Stacking of close-packed layers, with J₁, J₂, J₄ and K

An infinite stack of close-packed layers has each layer in position A, B or C, unlike the one below. Let σᵢ = +1 if the step to layer i is A→B, B→C or C→A, and −1 otherwise. The energy is the sum over i of w = −J₁σᵢ₋₁σᵢ − J₂σᵢ₋₂σᵢ − J₄σᵢ₋₄σᵢ − Kσᵢ₋₅σᵢ₋₄σᵢ₋₁σᵢ. Bound the least energy per layer, E₀, over all sequences, for (J₁, J₂, J₄, K) = (9, −5, −4, −3), (2, −2, 1, −2) and (5, −6, −8, −5).

Call a layer h if its two neighbours have the same position, and c otherwise. Then σ changes sign exactly at the h layers, so the letters fix every term. A sequence is a walk v → v′ on 16 states, the last four symbols, and w(x) is the cost of appending x. For any function u, u(v′) − u(v) telescopes, so E₀ ≥ min [w + u(v′) − u(v)] over all steps. Any cycle's mean cost is an upper bound, and the best u reaches the minimum mean cycle.

For (9, −5, −4, −3), no step is cheaper than appending c to hcch, so E₀ ≥ −9 − 5 − 4 − 3 = −21. Howard's policy iteration chooses one step p from each state, at first the cheapest. It keeps the best cycle, reroutes the states that miss it, and solves u(v) = w − (cycle mean) + u(v′) along p. The next round takes the steps of least w + u(v′). The table gives each round's p, after rerouting, and its u.

v | w(c) | w(h) | p₁ | u₁ | p₂ | u₂ | p₃ | u₃
cccc | 3 | −3 | h | 0 | h | −4 | h | −4
ccch | −15 | 15 | c | −16/5 | c | −8 | c | −8
cchc | −5 | 5 | c | 28/5 | c | 0 | c | 0
cchh | −7 | 7 | c | −24/5 | c | −8 | c | −8
chcc | −5 | 5 | c | 22/5 | h | −2 | h | −2
chch | −7 | 7 | c | −6/5 | c | −6 | c | −6
chhc | 3 | −3 | h | −4 | h | −8 | h | −8
chhh | −15 | 15 | c | −36/5 | c | −8 | c | −10
hccc | −3 | 3 | c | 16/5 | c | 0 | c | 0
hcch | −21 | 21 | c | −46/5 | c | −14 | c | −14
hchc | −11 | 11 | c | −2/5 | c | −6 | c | −6
hchh | −13 | 13 | c | −54/5 | c | −14 | c | −14
hhcc | −11 | 11 | c | −8/5 | c | −4 | c | −4
hhch | −13 | 13 | c | −36/5 | c | −12 | c | −12
hhhc | −3 | 3 | c | 8/5 | c | 0 | h | −2
hhhh | −21 | 21 | c | −66/5 | c | −14 | c | −16

Gaps are relative to the full range of the energy per layer, from the minimum to the maximum mean cycle, 28.
Round 1: repeating (hcccc) = 10H gives E₀ ≤ −31/5. The worst step, chcc → hcch, gives E₀ ≥ 5 − 46/5 − 22/5 = −43/5, a gap of 8.6%.
Round 2: repeating (chc) = 6H gives E₀ ≤ −7. The worst step, hhhc → hhch, gives E₀ ≥ 3 − 12 = −9, a gap of 7.1%.
Round 3: repeating (chc) = 6H gives E₀ ≤ −7. Take u = u₃. Then no excess Δ = w + u(v′) − u(v) + 7 is negative:

v | u | Δ(c) | Δ(h)
cccc | −4 | 10 | 0
ccch | −8 | 0 | 22
cchc | 0 | 0 | 6
cchh | −8 | 0 | 12
chcc | −2 | 4 | 0
chch | −6 | 0 | 6
chhc | −8 | 14 | 0
chhh | −10 | 0 | 16
hccc | 0 | 0 | 2
hcch | −14 | 0 | 34
hchc | −6 | 0 | 18
hchh | −14 | 0 | 24
hhcc | −4 | 0 | 8
hhch | −12 | 0 | 18
hhhc | −2 | 2 | 0
hhhh | −16 | 0 | 28

Δ vanishes along hcch → cchc → chcc → hcch, which repeats (cch), the polytype 6H with layers ABCACB, so E₀ = (J₂ + J₄ + K − J₁)/3 = −7. No other cycle ties. A cheapest fault, …(cch) cccchcch (cch)…, pays 4 on chcc → hccc. Now vary J₂ alone. As E₀ is concave, certificates at the crossings and limits (not shown) prove the whole table.

a ground state | E₀ | range
(ch) = 4H | 7 + J₂ | J₂ ≤ −49/2
(cchch) = 15R | (3J₂ − 14)/5 | −49/2 ≤ J₂ ≤ −19/2
(cch) = 6H | (J₂ − 16)/3 | −19/2 ≤ J₂ ≤ −7/2
(cccch) = 10H | (−36 − J₂)/5 | −7/2 ≤ J₂ ≤ 13/2
(c) = 3C | −2 − J₂ | J₂ ≥ 13/2

For (2, −2, 1, −2), no step is cheaper than appending c to hchh, so E₀ ≥ −2 − 2 − 1 − 2 = −7.

v | w(c) | w(h) | p₁ | u₁ | p₂ | u₂
cccc | 1 | −1 | h | 4 | h | 4
ccch | −1 | 1 | c | 2 | c | 2
cchc | 3 | −3 | h | 0 | h | 0
cchh | −3 | 3 | c | −2 | c | −2
chcc | 3 | −3 | h | −2 | h | −2
chch | −3 | 3 | c | 0 | c | 0
chhc | 1 | −1 | h | −2 | h | −2
chhh | −1 | 1 | c | 8 | c | 4
hccc | −3 | 3 | c | 4 | c | 4
hcch | −5 | 5 | c | −2 | c | −2
hchc | −1 | 1 | c | 0 | c | 0
hchh | −7 | 7 | c | −6 | c | −6
hhcc | −1 | 1 | c | 6 | h | 2
hhch | −7 | 7 | c | −4 | c | −4
hhhc | −3 | 3 | c | 6 | h | 2
hhhh | −5 | 5 | c | 4 | c | 0

Gaps are relative to the full range, 8.
Round 1: repeating (hcchc) = 15R gives E₀ ≤ −3. A worst step, hhcc → hcch, gives E₀ ≥ 1 − 2 − 6 = −7, a gap of 50%.
Round 2: repeating (hcchc) = 15R gives E₀ ≤ −3. Take u = u₂. Then no excess Δ = w + u(v′) − u(v) + 3 is negative:

v | u | Δ(c) | Δ(h)
cccc | 4 | 4 | 0
ccch | 2 | 0 | 0
cchc | 0 | 4 | 0
cchh | −2 | 0 | 12
chcc | −2 | 12 | 0
chch | 0 | 0 | 0
chhc | −2 | 8 | 0
chhh | 4 | 0 | 0
hccc | 4 | 0 | 4
hcch | −2 | 0 | 8
hchc | 0 | 0 | 4
hchh | −6 | 0 | 20
hhcc | 2 | 4 | 0
hhch | −4 | 0 | 8
hhhc | 2 | 0 | 0
hhhh | 0 | 0 | 8

Δ vanishes along chch → hchc → chcc → hcch → cchc → chch, which repeats (cchch), the polytype 15R with layers ABCACBCABACABCB, so E₀ = (3J₂ + 3K − J₁ − J₄)/5 = −3. Other cycles, such as (cchchhch) = 8H, have no excess either. In all, 9 steps on 8 states lie on such cycles. The largest eigenvalue of their adjacency matrix is the root 1.1148 of x⁸ − x³ − 1, whose logarithm, 0.109, is the residual entropy per layer. Now vary J₄ alone.

a ground state | E₀ | range
(ccch) = 8H | 1 + J₄ | J₄ ≤ −9/2
(cch) = 6H | (J₄ − 6)/3 | −9/2 ≤ J₄ ≤ −3
(cchchhch) = 8H | −3 | −3 ≤ J₄ ≤ 1
(cchch) = 15R | (−14 − J₄)/5 | 1 ≤ J₄ ≤ 7/2
(ch) = 4H | −J₄ | J₄ ≥ 7/2

For (5, −6, −8, −5), no step is cheaper than appending c to hcch, so E₀ ≥ −5 − 6 − 8 − 5 = −24.

v | w(c) | w(h) | p₁ | u₁ | p₂ | u₂ | p₃ | u₃
cccc | 14 | −14 | h | −17/2 | h | −12 | h | −12
ccch | −14 | 14 | c | 0 | c | −6 | c | −6
cchc | −2 | 2 | c | 17/2 | h | 0 | h | 0
cchh | 2 | −2 | h | −15/2 | h | −6 | h | −6
chcc | −2 | 2 | c | 5 | h | −6 | h | −6
chch | 2 | −2 | h | −23/2 | h | −10 | h | −10
chhc | 14 | −14 | h | −25/2 | h | −16 | h | −16
chhh | −14 | 14 | c | −11 | c | −12 | c | −12
hccc | 4 | −4 | h | 3/2 | c | 0 | h | −2
hcch | −24 | 24 | c | −10 | c | −16 | c | −16
hchc | −12 | 12 | c | −3/2 | c | −10 | c | −10
hchh | −8 | 8 | c | −15 | c | −16 | c | −16
hhcc | −12 | 12 | c | −5 | c | −4 | c | −6
hhch | −8 | 8 | c | −4 | c | −10 | c | −10
hhhc | 4 | −4 | h | −5/2 | h | −6 | h | −6
hhhh | −24 | 24 | c | −21 | c | −22 | c | −22

Gaps are relative to the full range, 32.
Round 1: repeating (ccch) = 8H gives E₀ ≤ −11/2. The worst step, cchc → chch, gives E₀ ≥ 2 − 23/2 − 17/2 = −18, a gap of 39%.
Round 2: repeating (hhchcchc) = 8H gives E₀ ≤ −8. The worst step, hccc → ccch, gives E₀ ≥ −4 − 6 = −10, a gap of 6.3%.
Round 3: repeating (hhchcchc) = 8H gives E₀ ≤ −8. Take u = u₃. Then no excess Δ = w + u(v′) − u(v) + 8 is negative:

v | u | Δ(c) | Δ(h)
cccc | −12 | 22 | 0
ccch | −6 | 0 | 22
cchc | 0 | 0 | 0
cchh | −6 | 0 | 0
chcc | −6 | 10 | 0
chch | −10 | 10 | 0
chhc | −16 | 32 | 0
chhh | −12 | 0 | 12
hccc | −2 | 2 | 0
hcch | −16 | 0 | 42
hchc | −10 | 0 | 20
hchh | −16 | 0 | 20
hhcc | −6 | 0 | 10
hhch | −10 | 0 | 10
hhhc | −6 | 12 | 0
hhhh | −22 | 0 | 32

Δ vanishes along hcch → cchc → chcc → hcch, which repeats (cch), the polytype 6H with layers ABCACB, so E₀ = (J₂ + J₄ + K − J₁)/3 = −8. Other cycles, such as (cchchhch) = 8H, have no excess either. In all, 9 steps on 8 states lie on such cycles. The largest eigenvalue of their adjacency matrix is the root 1.1461 of x⁸ − x⁵ − 1, whose logarithm, 0.136, is the residual entropy per layer. Now vary J₄ alone.

a ground state | E₀ | range
(ccch) = 8H | (5 + 2J₄)/2 | J₄ ≤ −47/4
(cch) = 6H | (J₄ − 16)/3 | −47/4 ≤ J₄ ≤ −8
(cchchhch) = 8H | −8 | −8 ≤ J₄ ≤ 2
(cchch) = 15R | (−38 − J₄)/5 | 2 ≤ J₄ ≤ 33/4
(ch) = 4H | −1 − J₄ | J₄ ≥ 33/4